Magnetization steps of spins 1/2 on a ring of 19 with second-neighbour bonds

All 19 sites have spin s = 1/2. H = Σ J Sᵢ·Sⱼ over 38 bonds:
J = 4 on 1–3, 1–18, 2–4, 2–19, 3–5, 4–6, 5–7, 6–8, 7–9, 8–10, 9–11, 10–12, 11–13, 12–14, 13–15, 14–16, 15–17, 16–18, 17–19
J = 1 on the path 1–2–…–19, 1–19
Bound the lowest energy E(S) of each total spin. With M the total Sᶻ, which M are provably the ground state's in H − hM?

Bounds on E(S) are rounded outwards (lower ones down, upper ones up), and the largest ε is rounded up. Gaps, steps and percentages come from the printed numbers.

The polarized state has E(19/2) = 19×0.25 + 19×1 = 23.75. A magnon Σ uᵢS⁻ᵢ lowers this by ε if εuᵢ = Σⱼ J sⱼ(uᵢ − uⱼ). Here Σⱼ J sⱼ is 5 on every site. The largest ε is just under 9.0281 (2-fold). Magnons are bosons whose hard cores and SᶻSᶻ repulsion (J > 0) only raise the energy, so E(19/2 − k) ≥ 23.75 − 9.0281k, and ε is the saturation field.

For S = 5/2, split H − 7M into solvable pieces and their symmetry images, whose minima add up to a lower bound. S(A) sums the spins on the sites A, and a ⊗ b → c gives the sizes of two spins and of their sum. M′ is a piece's own M:
  3.5 S₁·S₃ − 3.5M′ is least at 1/2 ⊗ 1/2 → 0: 3.5×(−0.75) − 3.5×0 = −2.625 [19 images]
  0.25 S(1,2,3)² is least at spin 1/2: 0.25×0.75 = 0.1875 [19 images]
Bonds in several pieces get their full J: 2×0.5 = 1 on 1–2; 3.5 + 0.5 = 4 on 1–3 (and bonds equivalent by symmetry). The pieces' fields total 2×3.5 = 7 on every site. Subtract the squares' s(s+1) terms, 10.6875. The sum is −19×2.625 + 19×0.1875 − 10.6875 = −57, so at M = S, E(S) ≥ −57 + 7S.

A moment bound minimizes ⟨H⟩ requiring only ⟨O†O⟩ ≥ 0 for spin polynomials O of a given degree (at degree 3, scalars and vectors on connected sites), and that S² acts as S(S+1) in the moments used. From degree 2 it also uses two facts about a sector's lowest state: ⟨[H, Sᵢ·Sⱼ×Sₖ]⟩ = 0, and ⟨[O, [H, O]]⟩ ≥ 0 for O = Σ c Sᵢ·Sⱼ. At S = 5/2 the sizes are 9 (<0.1 s), 369 (1 s) and 1173 (5 s) moments. Certified bounds on E(S), with the pieces retuned for each S:
S | multiplets | magnons ≥ | pieces ≥ | degree 1 ≥ | degree 2 ≥ | degree 3 ≥ | trial ≤
17/2 | 18 | 14.721 | 14.500 | −19.031 | 14.614 | 14.721 | 14.722
15/2 | 152 | 5.693 | 5.250 | −27.108 | 5.030 | 5.765 | 6.005
13/2 | 798 | −3.335 | −4.000 | −34.236 | −3.694 | −2.837 | −2.359
11/2 | 2907 | −12.363 | −13.250 | −40.413 | −11.739 | −10.837 | −10.091
9/2 | 7752 | −21.391 | −22.500 | −45.640 | −18.983 | −18.028 | −17.198
7/2 | 15,504 | −30.419 | −31.750 | −49.916 | −25.102 | −24.159 | −23.193
5/2 | 23,256 | −39.447 | −39.500 | −53.242 | −29.696 | −29.020 | −28.213
3/2 | 25,194 | −48.475 | −40.375 | −55.618 | −32.667 | −32.272 | −31.596
1/2 | 16,796 | −57.503 | −40.375 | −57.043 | −33.993 | −33.799 | −33.566

Relative to the spectrum's width, about 23.75 + 33.566 = 57.316, the worst gaps to the trial energies are 42% for magnons (at S = 1/2), 20% for pieces (at S = 5/2), 59% for degree 1 (at S = 17/2), 3.3% for degree 2 (at S = 7/2) and 1.7% for degree 3 (at S = 7/2).

M = S is lowest wherever its trial energy − hS is below the lower bound − hS′ of every other spin S′. That proves these steps below saturation:
  M = 1/2 between h = 0 and −32.272 + 33.566 = 1.294
  M = 3/2 between h = −31.596 + 33.799 = 2.203 and −29.02 + 31.596 = 2.576
  M = 17/2 between h = 14.722 − 5.765 = 8.957 and 23.75 − 14.722 = 9.028
The widest of these, at 1/19 of the full M, spans 14% of the saturation field. The table leaves M = 5/2, 7/2, 9/2, 11/2, 13/2 and 15/2 undecided.